Choosing moments to bound the energy of a heptagonal antiprism in the attractive Hubbard model

The 14 sites have one orbital each, and the 28 bonds are 1–2–…–14, 1–3, 1–13, 1–14, 2–4, 2–14, 3–5, 4–6, 5–7, 6–8, 7–9, 8–10, 9–11, 10–12, 11–13 and 12–14. The Hamiltonian is H = −Σ tᵢⱼhᵢⱼ + U Σ nᵢ↑nᵢ↓, where hᵢⱼ = Σσ (c†ᵢσ cⱼσ + h.c.) hops along a bond. The hopping tᵢⱼ is 2 on 1–2, 1–14, 2–3, 3–4, 4–5, 5–6, 6–7, 7–8, 8–9, 9–10, 10–11, 11–12, 12–13 and 13–14, and 1 on the other bonds, with U = −6.

E₀ is the lowest energy of this finite lattice model with 12 electrons. Which of 10 families of constraints raise a lower bound on it most cheaply?

Bounds are rounded outwards (lower ones down, upper ones up). Unless stated otherwise, gaps and percentages come from the printed numbers.

The one-electron levels are −6, −4.851 (twice), −2.049 (twice), 0.912 (twice), 2, 2.357 (twice), 2.692 (twice) and 2.939 (twice), so 12 free electrons leave an open shell, with two in the two orbitals at 0.912, at a total of −37.78. With the interaction, the best determinant found gives E₀ ≤ −54.442, and a matrix-product state of bond dimension 200 gives E₀ ≤ −58.129. Their difference, 3.687, serves as the correlation energy.

A ground state makes the matrix ⟨A†B⟩ positive semidefinite for A, B in any list of operators, and has ⟨A†(Σnᵢ − 12)⟩ = 0, so the least ⟨H⟩ under these conditions is a lower bound. The first list has 1, cᵢσ, nᵢ, nᵢ↑nᵢ↓, cᵢ↑cᵢ↓, the spins Sᵢ and their adjoints. Averaging over spin rotations and the 28 permutations of the sites that preserve H leaves 44 unknown moments, and the bound is −73.776, which up to rounding is the free value plus U for six pairs. No state has the optimal moments found. They make site 1 empty, single and double with probabilities p₀ = 0.571, p₁ = 0.000 and p₂ = 0.429, for which Cauchy–Schwarz limits √(⟨h₁₂⟩² + ⟨h₁₃⟩² + ⟨h₁,₁₃⟩² + ⟨h₁,₁₄⟩²) to √(8p₁)(√p₀ + √p₂) = 0.00, yet they have √(1.220² + 0.257² + 0.257² + 1.220²) = 1.76.

At site 1 the equations of motion are
  [c₁↑, H] = −2c₂↑ − c₃↑ − c₁₃↑ − 2c₁₄↑ − 6n₁↓c₁↑,
  [n₁↓c₁↑, H] = −6n₁↓c₁↑ − 2(n₁↓c₂↑ − S⁻₁c₂↓ + c†₂↓c₁↑c₁↓) − (n₁↓c₃↑ − S⁻₁c₃↓ + c†₃↓c₁↑c₁↓) − (n₁↓c₁₃↑ − S⁻₁c₁₃↓ + c†₁₃↓c₁↑c₁↓) − 2(n₁↓c₁₄↑ − S⁻₁c₁₄↓ + c†₁₄↓c₁↑c₁↓).
They suggest some of these 10 candidates, each taken together with adjoints, spin-rotated images and i ↔ j:
- Hubbard operators: nᵢ↓cᵢ↑ on the 14 sites
- spin-flip hops: c†ᵢ↑cⱼ↓ on the 28 bonds
- triplet pairs: cᵢ↑cⱼ↑ on the 28 bonds
- charge-dressed electrons: nᵢcⱼ↑ on the 28 bonds
- pair-dressed holes: c†ⱼ↓cᵢ↑cᵢ↓ on the 28 bonds
- spin-3/2 operators: S⁺ᵢcⱼ↓ on the 28 bonds
- distant pair dressings: c†ₖ↓cᵢ↑cᵢ↓ on the 28 pairs i, k two bonds apart
- distant pairs: cᵢσ cₖσ′ on the 28 pairs i, k two bonds apart
- three-site density matrices: ρ ⪰ 0 on the 56 connected triples
- stationarity conditions: ⟨[H, A†B]⟩ = 0, true of any eigenstate, for A and B of the form cᵢ↑ or nᵢ↓cᵢ↑

Each round tries every candidate left. The table gives the share of the remaining gap that it closes, and in brackets the moments that it adds. Of those that close at least 2% and a third of the round's largest share, the best per added moment is kept. A row ends when its family is kept. Nothing tried in round 5 reaches 2%, so we stop there. Figures for sets whose bounds aren't printed use unrounded values.

candidate | round 1 | round 2 | round 3 | round 4 | round 5
Hubbard operators | 84% (14)
spin-flip hops | 53% (57) | 0% (55) | 0% (53) | 0% (49) | 0% (49)
triplet pairs | 0% (21) | 0% (21) | 0% (21) | 0% (21) | 0% (21)
charge-dressed electrons | 0% (91) | 38% (108)
pair-dressed holes | 0% (90) | 10% (112) | 42% (192)
spin-3/2 operators | 0% (79) | 0% (75) | 0% (71) | 0% (71) | 0% (71)
distant pair dressings | 0% (90) | 7% (112) | 13% (208) | 20% (276)
distant pairs | 0% (57) | 0% (55) | 0% (55) | 0% (48) | 1% (40)
three-site density matrices | 61% (160) | 11% (152) | 3% (126) | 3% (100) | 1% (97)
stationarity conditions | 0% (7) | 0% (7) | 0% (7) | 0% (7) | 0% (7)

round | added | moments | largest block | seconds for the kept set | E₀ ≥ | gap/correlation energy
1 | Hubbard operators | 58 | 8 | 0.04 | −60.633 | 68%
2 | charge-dressed electrons | 166 | 22 | 0.2 | −59.689 | 42%
3 | pair-dressed holes | 358 | 36 | 0.9 | −59.031 | 24%
4 | distant pair dressings | 634 | 50 | 2.3 | −58.855 | 20%

The charge-dressed electrons work together with the Hubbard operators: they raise the bound by under 0.001 in round 1, but by 0.944 in round 2. Once the Hubbard operators are in, the gain from three-site density matrices falls from 9.558 to 0.276. Leaving one family out of the final set multiplies its gap by 22 (Hubbard operators), 2.7 (charge-dressed electrons), 1.86 (pair-dressed holes) and 1.24 (distant pair dressings).

Here are some uncertified moments of the optima found, beside the symmetry-averaged trial state's.

moment | round 1 | round 2 | round 4 | trial state
⟨n₁↑n₁↓⟩ | 0.313 | 0.302 | 0.297 | 0.292
⟨h₁₂⟩ | 1.040 | 1.065 | 1.064 | 1.052
⟨h₁₃⟩ | 0.375 | 0.323 | 0.297 | 0.295

The mean occupations per one-electron orbital, each rounded on its own, are:

level | round 1 | round 2 | round 4 | trial state
−6.000 | 1.971 | 1.943 | 1.924 | 1.925
−4.851 | 1.958 | 1.929 | 1.913 | 1.910
−2.049 | 1.838 | 1.827 | 1.846 | 1.822
0.912 | 0.645 | 0.864 | 0.842 | 0.818
2.000 | 0.265 | 0.265 | 0.176 | 0.164
2.357 | 0.204 | 0.142 | 0.136 | 0.146
2.692 | 0.163 | 0.075 | 0.107 | 0.139
2.939 | 0.073 | 0.059 | 0.105 | 0.120

With the multipliers checked in interval arithmetic, the families kept give −58.855 ≤ E₀ ≤ −58.129. For other values of U, here is the bracket with the first list and Hubbard operators, and the share of it that one more family closes.

U | −8 | −2 | 1 | 2 | 4 | 8 | 16
E₀ ≤ | −66.678 | −43.535 | −35.334 | −33.128 | −29.292 | −23.784 | −18.184
E₀ ≥ | −69.665 | −44.487 | −35.831 | −34.128 | −31.276 | −27.045 | −22.058
spin-flip hops | 0% | 0% | 0% | 0% | 0% | 0% | 0%
triplet pairs | 0% | 0% | 0% | 0% | 0% | 0% | 0%
charge-dressed electrons | 40% | 25% | 17% | 17% | 19% | 18% | 13%
pair-dressed holes | 10% | 13% | 13% | 7% | 3% | 1% | 1%
spin-3/2 operators | 0% | 0% | 0% | 0% | 0% | 0% | 0%
distant pair dressings | 7% | 8% | 7% | 7% | 6% | 6% | 6%
distant pairs | 0% | 0% | 0% | 0% | 0% | 0% | 0%
three-site density matrices | 11% | 3% | 2% | 5% | 11% | 18% | 22%
stationarity conditions | 0% | 0% | 0% | 0% | 0% | 0% | 0%